Bose–Hubbard model on the honeycomb lattice with second neighbours at filling 2

Each site of the infinite honeycomb lattice with second neighbours (short bonds to first and long bonds to second neighbours) holds any number of bosons, n = b†b. A site has 3 short bonds and 6 long bonds.
H = −Σ_short K_ij − ½ Σ_long K_ij + Σ u_i, with K_ij = b_i†b_j + h.c. and u = 8n(n − 1).
Bound e, the lowest energy per site at mean density ⟨n⟩ = 2.

Bounds and percentage ranges are rounded outwards (lower ends down, upper ends up). Gaps and other percentages come from the printed numbers.

Anderson's bound writes H as a sum of overlapping cluster Hamiltonians h, each at least its lowest level. A chemical potential handles the density: replacing u by v = u − 15.5n shifts e by −31. Each h conserves N = Σ n, so small N can be diagonalized (levels at or near the minimum are rounded down, to certified floors). For the tail of large N, h is bounded by a sum of one-site floors, since ±K_ij ≤ n_i + n_j.
A short bond has h = −K₁₂ + (1/6)(v₁ + v₂). On |2, 2⟩, |3, 1⟩, |4, 0⟩ (symmetrized) it is [−5, −2√3, 0; −2√3, −7/3, −2; 0, −2, 17/3]. For N = 0…4 the lowest levels are 0, −3.583, −6.237, −7.472, −7.4788. For whole n the floor is (4/3)n² − (59/12)n ≥ 1.7n − 7.9 on each end, so h ≥ 1.7N − 15.8, which is at least −7.3 from N = 5 on.
A long bond has 1/2 times the h of a short bond.
So e ≥ 31 + 3/2 × (−7.4788) + 3 × (−3.7394) ≥ 8.563.

Trial states bound e from above. The best Gutzwiller product of one-site states that was found has probabilities P(0), P(1), … ≈ 0.008, 0.216, 0.561, 0.197, 0.017, 0.001, <0.001, … with |⟨b⟩| = 1.23. From its unrounded amplitudes, on-site energy 20.1345 and hopping −9.1066 give e ≤ 11.028. Products of clusters of 2 sites, holding 1/3 of the short bonds, give 11.000. Those of 3 sites, holding 4/9 of the short bonds and 1/9 of the long bonds, give 10.983. Those of 4 sites, holding 1/2 of the short bonds and 1/4 of the long bonds, give 10.968.

In the table, a cluster's bonds first have equal weights within a class, each with its share of its ends. Then each u, n and bond gets its own weight. The chemical potential is optimized for every entry. Sectors up to the listed N are certified one by one, on symmetric states, which hold the lowest level by Perron–Frobenius. A 4-clique is four mutually bonded sites. Gaps from the reweighted bounds to 10.968 are relative to T = 9.13, the size of the hopping energy in the cluster product.
clusters | sites | N ≤ | states in the largest sector | e ≥ (equal) | e ≥ (reweighted) | gap | seconds
bonds | 2, 2 | 24 | 13 | 8.563 | 8.563 | 26% | 0.2
triangles | 3, 3, 3 | 9 | 30 | 9.476 | 9.490 | 16% | 0.2
4-cliques | 4 | 12 | 102 | 9.910 | 9.910 | 12% | 0.1

For the 4-cliques, leaving the weights of n or of u unoptimized gives 9.910 or 9.910. With all weights free, also making equivalent sites agree on every P(n) up to n = 5 adds nothing visible. At the reweighted optimum (9.910) the 4-site cluster has N = 8, and P(n) ≈ 0.006, 0.195, 0.602, 0.186, 0.011, <0.001, … on a site of degree 3, against 0.008, 0.215, 0.564, 0.197, 0.016, <0.001, … in the cluster product. Thus 9.910 ≤ e ≤ 10.968, and the Gutzwiller bound is too high by 0.65% to 13% of T.

With the hopping scaled by s, using reweighted 4-cliques:
s | e ≥ | Gutzwiller e ≤ | its largest |⟨b⟩|
1/4 | 15.620 | 16.000 | 0
1/2 | 14.266 | 15.066 | 1.03
3/4 | 12.239 | 13.206 | 1.17
5/4 | 7.426 | 8.680 | 1.27
3/2 | 4.843 | 6.219 | 1.29
2 | −0.507 | 1.074 | 1.32
As e is concave in s, the true hopping energy at s = 1 is at least (−0.507 − 10.968)/1 = −11.475 and at most (10.968 − 14.266)/0.5 = −6.596.